Two-electron density-matrix bounds for ClOO⁺, (4e, 4o)

The model geometry is Cs, with these bond lengths in Å: O1–O2 1.15; Cl–O2 1.78. Angle: Cl–O2–O1 120°. H is the Coulomb Hamiltonian of 4 electrons in the 4 natural orbitals of a ¹A′ CASSCF/def2-SVP solution, with 14 inner orbitals (12 a′, 2 a″) kept full. This finite model is defined by its integrals in double precision, and its lower bounds say nothing about the continuum.

Orbitals (Cs labels; main atomic weights):
1 (a′): σ(O1–O2); O1 2p 48%, O2 2p 47%
2 (a″): π(O1–O2); O2 2p 56%, O1 2p 42%
3 (a″): π*(O1–O2); O1 2p 56%, O2 2p 40%
4 (a′): σ*(O1–O2); O1 2p 38%, O2 2p 31%

The determinant Φ with occupations |2200⟩ lies at −608.3071 hartree. E is H's lowest singlet eigenvalue, in millihartree (mEh) from there, and −E will be called the correlation energy. How closely does each positivity condition bound E, and what does it forbid?

Energy bounds are rounded outwards (lower ones down, upper ones up). The gaps and percentages that follow come from the printed numbers, and are rounded down where marked ≥.

⟨H⟩ is linear in the one- and two-electron density matrices (the moments), so its minimum under conditions that every state obeys is a lower bound, here certified in interval arithmetic. The minimizing moments are called the optimum. With annihilators a, occupations n = a†a and their total N, ⟨B†B⟩ ≥ 0 for any linear combination B of monomials aa (D), a†a† (Q) or a†a (G). For aaa (T1) or a†aa (T2), the three-electron terms cancel in ⟨B†B + BB†⟩ ≥ 0. The moments are spin-invariant, and obey the sum rules ⟨X(N − 4)⟩ = ⟨XS_z⟩ = 0 for X = 1 or a†a. So the 4 electrons form 3 singlet and 3 triplet pairs, as do the 4 holes. The 50 distinct moments fill blocks of these sizes.
operators | A′ | A″
D, Q, spin 0 | 6 | 4
D, Q, spin 1 | 2 | 4
G, spin 0 | 8 | 8
G, spin 1 | 8 | 8
T1, spin 1/2 | 10 | 10
T1, spin 3/2 | 2 | 2
T2, spin 1/2 | 32 | 32
T2, spin 3/2 | 12 | 12

H couples Φ by V = 232 mEh to a function with occupations |2020⟩ that lies Δ = 839 above it, so those two alone reach about Δ/2 − √(V² + Δ²/4) = −60. Full CI (12 ¹A′ functions) gives a state Ψ with the leading weights |2200⟩ 0.9355, |2020⟩ 0.0416, |1111⟩ 0.0155, |0202⟩ 0.0059, |0022⟩ 0.0010, |2002⟩ 0.0003 and occupations 1.970, 1.899, 0.101, 0.030. Ψ proves E ≤ −114.2033 and is numerically exact, so a lower bound's gap to that is its own slack. Among cheaper upper bounds, CISD (9 functions) gives −110.4 and CISDT (11 functions) gives −110.8.

In the ladder, Pauli caps each spin orbital at one electron. An eigenvalue is the least value of a condition's mean square over B with coefficients of norm 1, and the last column has those below −10⁻⁵ of the next two conditions, at each optimum.
conditions | E ≥ | gap | gap over −E | seconds | eigenvalues
D | −428 | 313.7967 | 275% | 0.02 | Q −0.82, G −0.90
D+Pauli | −428 | 313.7967 | 275% | 0.02 | Q −0.82, G −0.90
DQ | −378 | 263.7967 | 231% | 0.02 | G −0.46, T1 −0.21
DG | −118.99 | 4.7867 | 4.2% | 0.04 | Q −0.013, T1 −0.011
DQG | −117.64 | 3.4367 | 3.0% | 0.04 | T1 −0.0037, T2 −0.0065
DQG+T1 | −115.911 | 1.7077 | 1.5% | 0.06 | T2 −0.0013
DQG+T2 | −114.3794 | 0.1761 | 0.15% | 0.1 | –
DQG+T1+T2 | −114.3794 | 0.1761 | 0.15% | 0.1 | –

The D+Pauli optimum violates Q, for example on orbitals 1 [σ(O1–O2)] and 2 [π(O1–O2)]. Take B₁ = a†₂↑a†₂↓ and B₂ = a†₁↑a†₁↓.
rounded mean of | Ψ | D+Pauli
B₁†B₁ = (1−n₂↑)(1−n₂↓) = 1 − n₂↑ − n₂↓ + n₂↑n₂↓ | 0.043 | 0.080
B₂†B₂ = (1−n₁↑)(1−n₁↓) = 1 − n₁↑ − n₁↓ + n₁↑n₁↓ | 0.007 | 0.076
B₁†B₂ = a₂↓a₂↑a†₁↑a†₁↓ = a†₁↑a†₁↓a₂↓a₂↑ | 0.004 | −0.900
In the last column the cross term's size exceeds the Cauchy–Schwarz limit √(0.080×0.076) = 0.078. For B = B₁ + B₂, ⟨B†B⟩ = 0.080 + 0.076 − 2×0.900 = −1.644, against 0.058 in Ψ. In all, Q closes 16% of the D+Pauli gap. Imposing this 2×2 block alone gives E ≥ −386, or 84% of the gain from Q. All of Q on these 2 orbitals gives E ≥ −386, or 84% of that gain.

The DQ optimum violates G, for example on orbitals 1 [σ(O1–O2)], 2 [π(O1–O2)], 3 [π*(O1–O2)] and 4 [σ*(O1–O2)]. Take B₁ = a†₄↓a₁↓, B₂ = a†₃↑a₂↑ and B₃ = a†₁↑a₄↑.
rounded mean of | Ψ | DQ
B₁†B₁ = n₁↓(1−n₄↓) = n₁↓ − n₁↓n₄↓ | 0.984 | 0.908
B₂†B₂ = n₂↑(1−n₃↑) = n₂↑ − n₂↑n₃↑ | 0.949 | 0.908
B₃†B₃ = (1−n₁↑)n₄↑ = n₄↑ − n₁↑n₄↑ | 0.014 | 0.092
B₁†B₂ = a†₁↓a₄↓a†₃↑a₂↑ = −a†₁↓a†₃↑a₄↓a₂↑ | 0.013 | 0.000
B₁†B₃ = a†₁↓a₄↓a†₁↑a₄↑ = a†₁↑a†₁↓a₄↓a₄↑ | −0.080 | −0.291
B₂†B₃ = a†₂↑a₃↑a†₁↑a₄↑ = −a†₁↑a†₂↑a₄↑a₃↑ | −0.048 | −0.288
For B = B₁ + B₂ + 3B₃, the last column gives ⟨B†B⟩ = 0.908 + 0.908 + 9×0.092 + 2×0.000 − 6×0.291 − 6×0.288 = −0.830, against 1.317 in Ψ. In all, G closes 99% of the DQ gap. Imposing this 3×3 block alone gives E ≥ −330, or 18% of the gain from G.

The DG optimum violates Q, for example on orbitals 1 [σ(O1–O2)], 2 [π(O1–O2)] and 3 [π*(O1–O2)]. Take B₁ = a†₃↑a†₃↓, B₂ = a†₂↑a†₂↓ and B₃ = a†₁↑a†₁↓.
rounded mean of | Ψ | DG
B₁†B₁ = (1−n₃↑)(1−n₃↓) = 1 − n₃↑ − n₃↓ + n₃↑n₃↓ | 0.942 | 0.940
B₂†B₂ = (1−n₂↑)(1−n₂↓) = 1 − n₂↑ − n₂↓ + n₂↑n₂↓ | 0.043 | 0.049
B₃†B₃ = (1−n₁↑)(1−n₁↓) = 1 − n₁↑ − n₁↓ + n₁↑n₁↓ | 0.007 | 0.009
B₁†B₂ = a₃↓a₃↑a†₂↑a†₂↓ = a†₂↑a†₂↓a₃↓a₃↑ | −0.200 | −0.211
B₁†B₃ = a₃↓a₃↑a†₁↑a†₁↓ = a†₁↑a†₁↓a₃↓a₃↑ | −0.013 | −0.032
B₂†B₃ = a₂↓a₂↑a†₁↑a†₁↓ = a†₁↑a†₁↓a₂↓a₂↑ | 0.004 | −0.004
For B = B₁ + 4B₂ + 3B₃, the last column gives ⟨B†B⟩ = 0.940 + 16×0.049 + 9×0.009 − 8×0.211 − 6×0.032 − 24×0.004 = −0.171, against 0.111 in Ψ. In all, Q closes 28% of the DG gap. Imposing this 3×3 block alone gives E ≥ −118.53, or 34% of the gain from Q. All of Q on these 3 orbitals gives E ≥ −118.37, or 46% of that gain.

The DQG optimum violates T1, for example on orbitals 1 [σ(O1–O2)], 2 [π(O1–O2)], 3 [π*(O1–O2)] and 4 [σ*(O1–O2)]. Take B₁ = a₃↓a₃↑a₁↑ and B₂ = a₄↑a₃↑a₂↓ (braces are anticommutators).
rounded mean of | Ψ | DQG
{B₁†, B₁} = n₁↑n₃↑n₃↓ + (1−n₁↑)(1−n₃↑)(1−n₃↓) = 1 − n₁↑ − n₃↑ − n₃↓ + n₁↑n₃↑ + n₁↑n₃↓ + n₃↑n₃↓ | 0.0475 | 0.0539
{B₂†, B₂} = n₂↓n₃↑n₄↑ + (1−n₂↓)(1−n₃↑)(1−n₄↑) | 0.0046 | 0.0031
{B₁†, B₂} = [n₃↑ + (1−n₃↑)]a†₁↑a†₃↓a₄↑a₂↓ = a†₁↑a†₃↓a₄↑a₂↓ | −0.0135 | −0.0153
In the last column the cross term's size exceeds the Cauchy–Schwarz limit √(0.0539×0.0031) = 0.0129. For B = B₁ + 3B₂, ⟨B†B + BB†⟩ = 0.0539 + 9×0.0031 − 6×0.0153 = −0.0100, against 0.0079 in Ψ. In all, T1 closes 50% of the DQG gap. Imposing this 2×2 block alone gives E ≥ −117.30, or 20% of the gain from T1.

T2 closes 95% of the DQG gap. Its eigenvalue −0.0065 at that optimum belongs to B = 0.63 a†₂↓a₃↓a₂↑ − 0.37 n₂↑a₃↑ − 0.29 a†₁↓a₄↓a₂↑ − 0.26 a†₁↑a₄↑a₂↑ + 0.26 n₂↓a₃↑ + …

T2 closes 90% of the DQG+T1 gap. Its eigenvalue −0.0013 at that optimum belongs to B = 0.68 n₃↑a₂↑ + 0.39 a†₃↓a₃↑a₂↓ + 0.29 n₃↓a₂↑ + 0.26 a†₂↓a₃↓a₂↑ − 0.23 a†₂↓a₃↓a₃↑ + …

The optima's moments, here and above, are uncertified. In this selection, n with no arrow counts both spins, and S is an orbital's spin.
rounded mean of | Ψ | DQG+T1+T2 | DQG+T1 | DQG | DQ
n₁ | 1.970 | 1.970 | 1.968 | 1.968 | 1.817
n₂ | 1.899 | 1.899 | 1.898 | 1.891 | 1.816
n₃ | 0.101 | 0.101 | 0.102 | 0.109 | 0.184
n₄ | 0.030 | 0.031 | 0.032 | 0.032 | 0.183
a†₃↑a†₃↓a₂↓a₂↑ | −0.200 | −0.199 | −0.200 | −0.210 | −0.290
a†₄↑a†₄↓a₁↓a₁↑ | −0.080 | −0.082 | −0.081 | −0.090 | −0.291
a†₄↑a†₄↓a₂↓a₂↑ | −0.016 | −0.014 | −0.014 | −0.017 | −0.009
S₁·S₄ | −0.010 | −0.010 | −0.012 | −0.011 | 0.000
S₂·S₃ | −0.010 | −0.010 | −0.011 | −0.008 | −0.001

So −114.3794 ≤ E ≤ −114.2033. CISD provably holds at least 110.4/117.64 ≥ 93.8% of the correlation energy by DQG, and 110.4/114.3794 ≥ 96.5% by DQG+T1+T2.